Ground state of a quantum tree with seven Dirichlet ends

The wires are AB, DF, GH, DO, HO of length 2; GI, HJ, BO, EO, GO of length 3; AD, BC, CE, EG, AO, CO of length 6. On each, the Hamiltonian is −d²/dx². At an end marked O, ψ = 0. At the vertices A to J, ψ is continuous and its outgoing slopes add up to zero. Bound the lowest level λ₁.

Bounds are rounded outwards (lower ones down, upper ones up), and the tabulated energies are rounded up. Gaps come from the printed bounds.

The total length is 61, and cutting DF, GI or HJ would isolate a part from O, so rearrangement onto an interval with one free end gives λ₁ ≥ π²/14884 ≥ 0.000663.

The torsion function w solves −w″ = 1. Its vertex values, named after the vertices, obey Σ(own − neighbour's)/ℓ = Σℓ/2, summed over a vertex's wires, of lengths ℓ:

5A − 3B − D = 42
−3A + 6B − C = 33
−B + 3C − E = 54
−A + 7D − 3F = 30
−C + 4E − G = 45
−D + F = 2
−E + 8G − 3H − 2I = 42
−3G + 8H − 2J = 21
−2G + 2I = 9
−2H + 2J = 9

So (A, B, C, D, E, F, G, H, I, J) = (12300, 11451, 16230, 7323, 11751, 8267, 9534, 7127, 11658, 9251)/472.

wire | ℓ | w, with x from the first end | maximum | ∫w | ∫w²
AB | 2 | 3075/118 + 95x/944 − x²/2 | 26.06 at x = 95/944 | 51.0 | 1300.4
AD | 6 | 3075/118 + 1173x/944 − x²/2 | 26.83 at x = 1173/944 | 142.7 | 3461.3
BC | 6 | 11451/472 + 75x/16 − x²/2 | 35.25 at x = 75/16 | 193.9 | 6330.8
CE | 6 | 8115/236 + 1339x/944 − x²/2 | 35.39 at x = 1339/944 | 195.8 | 6448.4
DF | 2 | 7323/472 + 2x − x²/2 | 17.51 at F | 33.7 | 568.4
EG | 6 | 11751/472 + 2093x/944 − x²/2 | 27.35 at x = 2093/944 | 153.3 | 3937.9
GH | 2 | 4767/236 − 1463x/944 − x²/2 | 20.20 at G | 36.0 | 651.1
GI | 3 | 4767/236 + 3x − x²/2 | 24.70 at I | 69.6 | 1620.0
HJ | 3 | 7127/472 + 3x − x²/2 | 19.60 at J | 54.3 | 988.2
AO | 6 | 3075/118 − 317x/236 − x²/2 | 26.06 at A | 96.2 | 1892.0
BO | 3 | 11451/472 − 3109x/472 − x²/2 | 24.26 at B | 38.6 | 645.2
CO | 6 | 8115/236 − 1289x/472 − x²/2 | 34.39 at C | 121.2 | 3048.5
DO | 2 | 7323/472 − 6379x/944 − x²/2 | 15.51 at D | 16.2 | 171.1
EO | 3 | 11751/472 − 3209x/472 − x²/2 | 24.90 at E | 39.6 | 677.9
GO | 3 | 4767/236 − 1235x/236 − x²/2 | 20.20 at G | 32.5 | 455.5
HO | 2 | 7127/472 − 6183x/944 − x²/2 | 15.10 at H | 15.8 | 162.3

For a positive function, the least value of −w″/w is a lower bound (Barta), so λ₁ ≥ 1/max w ≥ 0.02825. As a trial state, w gives λ₁ ≤ ∫w/∫w² ≈ 1290.4/32359, at most 0.03988.

Grounding one more vertex (ψ = 0 there) gives a lowest level of at most λ₂. The new torsion function peaks at 31.39 for A, 28.65 for B, 771/34 for C, 34.66 for D, 28.36 for E, 35.02 for F, 33.60 for G, 34.59 for H, 34.59 for I and 34.98 for J. With C grounded it has A = 270/13, B = 413/26, D = 369/26, E = 537/34, F = 421/26, G = 309/17, H = 479/34, I = 771/34, J = 316/17 and peaks at I, so Barta gives λ₂ ≥ 0.0440.

With more digits, the energy of w is 1290.403/32359.03 ≈ 0.0398777, and its variance is 61/32359.03 − 0.0398777² ≈ 0.0002949. Temple's bound is 0.0398777 − 0.0002949/(0.044 − 0.0398777), which leaves nothing. Each further step solves −v″ = w and replaces w by v. The table gives its energy and variance, and Temple's bound both with λ₂ ≥ 0.044 and with λ₂ ≥ 0.058, which an exact count of levels proves.

step | upper | variance | lower, with 0.044 | with 0.058 | smaller gap/upper | time so far
1 | 0.03988 | 0.0002949 | no bound | 0.02360 | 41% | <1 ms
2 | 0.038363 | 1.72×10⁻⁵ | 0.03531 | 0.03748 | 2.3% | 2 ms
3 | 0.03802 | 4.5×10⁻⁶ | 0.03726 | 0.03779 | 0.60% | 5 ms
4 | 0.037925 | 1.23×10⁻⁶ | 0.037722 | 0.037863 | 0.16% | 7 ms

With the bound on λ₂ at 1.53 times the last energy, this converges slowly. On a wire of length ℓ, a solution of energy k² is fixed by its end values, which allows an exact count. The number of levels below k² is Σ⌊kℓ/π⌋ plus the number of negative Gaussian pivots of the vertex matrix with diagonal Σ cot kℓ and off-diagonals −1/sin kℓ.

Here every kℓ is below π, so only the pivots count.

k | pivots, A to J | count
0.1946 | 3.29, 2.27, 0.759, 4.38, 0.727, 0.675, 3.84, 4.58, 0.318, 0.030 | 0
0.1947 | 3.29, 2.27, 0.756, 4.38, 0.720, 0.670, 3.80, 4.56, 0.302, −0.034 | 1

The count alone gives 0.037869 ≤ λ₁ ≤ 0.037909.